Bounds without integrals for a linear rotor in an axial field

(a) A linear rotor has H = L² + V with V = cos θ + 10 cos²θ, in units of its rotational constant. E₀ is its lowest energy with L_z = 1. Enclose E₀ between the extremes of local energies.
(b) As in (a), with V = 16 cos θ + 10 cos²θ.

Bounds are rounded outwards (lower ones down, upper ones up). Gaps and percentages come from the rounded numbers as printed.

(a) Writing ψ = f(θ) sin θ e^(iϕ) turns H into −∇² + V on f, where ∇²f = f″ + 3f′ cot θ, with weight sin³θ, and V gains the constant 2. With c = cos θ ∈ [−1, 1] and the constant 2 included, V = 10c² + c + 2.

The positive function φ = exp(−∫W dθ) has the local energy U = Hφ/φ = V + div W − W², where div W = W′ + 3W cot θ. Barta's inequality gives E₀ ≥ inf U. If φ has finite energy, its energy is an average of U, so E₀ ≤ sup U too.

With W = ac sin θ, U = a²c⁴ + (−a² + 5a + 10)c² + c + 2 − a, and inf U is largest near a = −1.43. For W = −(3c/2) sin θ,
  div W = 3/2 − 15c²/2 and W² = 9c²/4 − 9c⁴/4
  U = 9c⁴/4 + c²/4 + c + 7/2
  U − 19/6 = 9c⁴/4 + c²/4 + c + 1/3 = (c + 1/2)²[(9/4)(c − 1/2)² + 3/8] + (c + 5/16)² + 1/768 ≥ 0
so E₀ ≥ 19/6 > 3.16.

The same form can make sup U small instead. For W = −(9c/4) sin θ,
  div W = 9/4 − 45c²/4 and W² = 81c²/16 − 81c⁴/16
  U = 81c⁴/16 − 101c²/16 + c + 17/4
  13/3 − U = −81c⁴/16 + 101c²/16 − c + 1/12 = (c − 1/12)²[(1 − c)(81c/16 + 189/32) + 73/256] + (1/64)(c + 29/24)² + 323/18432 ≥ 0
so E₀ ≤ 13/3 < 4.34. Here φ is smooth and bounded.

With W = (bc + a) sin θ, U = b²c⁴ + 2abc³ + (a² − b² + 5b + 10)c² + (−2ab + 4a + 1)c − a² − b + 2, and inf U is largest near a = −0.147 and b = −1.61. For W = (−8c/5 − 3/20) sin θ,
  div W = −8c² − 3c/5 + 8/5 and W² = −64c⁴/25 − 12c³/25 + 203c²/80 + 12c/25 + 9/400
  U = 64c⁴/25 + 12c³/25 − 43c²/80 − 2c/25 + 1431/400
  U − 53/15 = (64/25)(c² + 3c/32 − 1/8)² + (2/25)(c − 1/8)² + 7/2400 ≥ 0
so E₀ ≥ 53/15 > 3.53.

The same form can make sup U small instead. For W = (−2c − 1/4) sin θ,
  div W = −10c² − c + 2 and W² = −4c⁴ − c³ + 63c²/16 + c + 1/16
  U = 4c⁴ + c³ − 63c²/16 − c + 63/16
  4 − U = −4c⁴ − c³ + 63c²/16 + c + 1/16 = 4(c + 1)(1 − c)(c + 1/8)² ≥ 0
so E₀ ≤ 4. Here φ is smooth and bounded.

So 3.53 ≤ E₀ ≤ 4.00, a gap of 13% of the height above the bottom of the well (3.65). Numerically (uncertified) E₀ ≈ 3.622. On the same scale the lower bounds 3.16 and 3.53 miss it by 13% and 2.5%, and the upper bounds 4.34 and 4.00 by 20% and 10%.

(b) With c = cos θ ∈ [−1, 1] and the constant 2 included, V = 10c² + 16c + 2.

With W = (bc + a) sin θ, U = b²c⁴ + 2abc³ + (a² − b² + 5b + 10)c² + (−2ab + 4a + 16)c − a² − b + 2, and inf U is largest near a = −2.05 and b = −1.35. For W = (−27c/20 − 103/50) sin θ,
  div W = −27c²/4 − 206c/25 + 27/20 and W² = −729c⁴/400 − 2781c³/500 − 24211c²/10000 + 2781c/500 + 10609/2500
  U = 729c⁴/400 + 2781c³/500 + 56711c²/10000 + 1099c/500 − 1117/1250
  U + 19/16 = (c + 1/3)²[(c + 1)(729c/400 + 5049/2000) + 461/10000] + (19c/15000 + 149/18000) ≥ 0
so E₀ ≥ −19/16 > −1.19.

The same form can make sup U small instead. For W = (−10c/3 − 11/3) sin θ,
  div W = −50c²/3 − 44c/3 + 10/3 and W² = −100c⁴/9 − 220c³/9 − 7c²/3 + 220c/9 + 121/9
  U = 100c⁴/9 + 220c³/9 − 13c²/3 − 208c/9 − 73/9
  5/12 − U = (c + 5/8)²[(1 − c)(100c/9 + 65/3) + 5/36] + (1/16)(c − 13/72)² + 659/82944 ≥ 0
so E₀ ≤ 5/12 < 0.42. Here φ is smooth and bounded.

So −1.19 ≤ E₀ ≤ 0.42, a gap of 30% of the height above the bottom of the well (5.32). Numerically (uncertified) E₀ ≈ −1.083. On the same scale the lower bound misses it by 2.0%, and the upper by 28%.